³³Al in the d5/2–s1/2–d3/2 shell model with a surface delta force, spin 5/2

³³Al is modelled as five protons outside an inert ²⁸O core, in the finite basis of the orbits 0d5/2, 1s1/2 and 0d3/2 at ε = 0, 3.5 and 6 MeV. They interact only through the surface delta force −4πA δ(Ω₁₂), with all radial integrals set to 1 and A = 0.7 MeV. Bound E, the lowest of the 29 levels with spin I = 5/2.

After allowing for any numerical error, bounds are rounded outwards (lower ones down, upper ones up). Gaps come from the printed numbers.

Diagonal elements of the interaction V, in MeV:
d5/2–d5/2, J = 0, 2, 4: −2.10, −0.48, −0.20
d5/2–s1/2, J = 2, 3: −0.84, 0
d5/2–d3/2, J = 1…4: 0, −0.24, 0, −0.80
s1/2–s1/2, J = 0: −0.70
s1/2–d3/2, J = 1, 2: 0, −0.56
d3/2–d3/2, J = 0, 2: −1.40, −0.28
Between J = 0 pairs in d5/2, s1/2, d3/2, V ≈ [−2.10, −1.21, −1.71; −1.21, −0.70, −0.99; −1.71, −0.99, −1.40].

Average over all determinants of (d5/2)⁵. Pair counts times means of the unrounded V are 10·(−0.420) for d5/2–d5/2. With Σε = 0, this centroid, taken without regard to spin, is −4.20.

H is the sum over 10 pairs of V + (ε₁ + ε₂)/4, whose lowest eigenvalues are at least −3.290 (J = 0), −1.415 (J = 2), −0.353 (J = 4) and 0.374 (J = 2). So E ≥ 10·(−3.290) ≥ −32.90. By Sasaki's bound one pair state holds at most (5 − 1)/2 = 2 pairs, so filling the multiplets gives E ≥ 2·(−3.290) + 8·(−1.415) ≥ −17.90.

Minimizing ⟨H⟩ over two-body density matrices that obey necessary conditions gives a lower bound. Coupled to good angular momentum, the matrix has 30 entries, with ⟨I²⟩ = 35/4 (which fixes the spin only on average). D, Q and G require ⟨O†O⟩ ≥ 0 for O = aa, a†a† and a†a, and T1 and T2 require ⟨O†O + OO†⟩ ≥ 0 for a†a†a† and a†a†a, in blocks labelled by the rank of O. Where a row's optimum clearly violates a block not yet imposed, one is named.
conditions | blocks, largest size | E ≥ | gap | violated eigenvalue | time
D | 5, 5 | −14.82 | 239% | G(1): −1.0 | 20 ms
DQ | 10, 5 | −14.32 | 227% | G(1): −1.2 | 30 ms
DG | 11, 8 | −5.43 | 16% | Q(2): −0.055 | 40 ms
DQG | 16, 8 | −5.21 | 10% | T1(3/2): −0.037 | 50 ms
+T1 | 22, 10 | −5.05 | 6.7% | T2(5/2): −0.012 | 70 ms
+T2 | 29, 32 | −4.96 | 4.5% | – | 0.2 s
From above, diagonalization (80 states, 10 ms) gives −4.77. So −4.96 ≤ E ≤ −4.77 MeV, with the lower bound from the +T2 row, whose own certificate isn't printed. Gaps to that upper bound are shares of 4.20 MeV, the depth of V's lowest eigenvalue.

In the trial state, the DQG certificate's squares make up its gap of 0.44 MeV (G 64%, D 18%, Q 18%). Of its 6 G blocks, these matter most. Listed, from unrounded values, are the lowest eigenvalue at the DQ optimum, the MeV lost if the block is dropped, its squares' value in the trial state, and the main transitions in its leading square.
block | eigenvalue | loss | value | transitions
(1) | −1.21 | 1.6 | 0.12 | 54% d3/2→d5/2, 32% d3/2→d3/2, 5% s1/2→s1/2
(2) | −0.63 | 0.11 | 0.06 | 46% d3/2→d5/2, 29% d3/2→s1/2, 13% s1/2→d3/2
(3) | −0.71 | 0.089 | 0.10 | 36% s1/2→d5/2, 29% d3/2→d3/2, 28% d3/2→d5/2

The orbits' occupations (uncertified), and the number of pairs in the fullest J = 0 state:
optimum | d5/2 | s1/2 | d3/2 | pairs
DQ | 3.00 | 0.72 | 1.28 | 4.82
DQG | 4.78 | 0.12 | 0.11 | 0.78
+T1 | 4.80 | 0.11 | 0.09 | 0.76
+T2 | 4.80 | 0.12 | 0.08 | 0.77
diagonalization | 4.88 | 0.07 | 0.05 | 0.70

The lowest level of each of these spins, with the same H, has these two lower bounds and upper bound:
I | DQG | +T2 | E ≤
1/2 | −5.95 | −5.59 | −2.65
3/2 | −5.71 | −5.46 | −1.62
5/2 | −5.21 | −4.96 | −4.77
7/2 | −4.18 | −3.50 | −1.24
9/2 | −2.48 | −1.36 | −0.17
11/2 | −0.31 | 1.41 | 1.67
13/2 | 2.36 | 5.89 | 5.99
These figures can't order I = 1/2 or 3/2 against I = 5/2. Above the I = 5/2 level, I = 7/2 lies at 1.27 to 3.72, I = 9/2 lies at 3.41 to 4.79 and I = 11/2 lies at 6.18 to 6.63 MeV, and I = 13/2 lies above it too.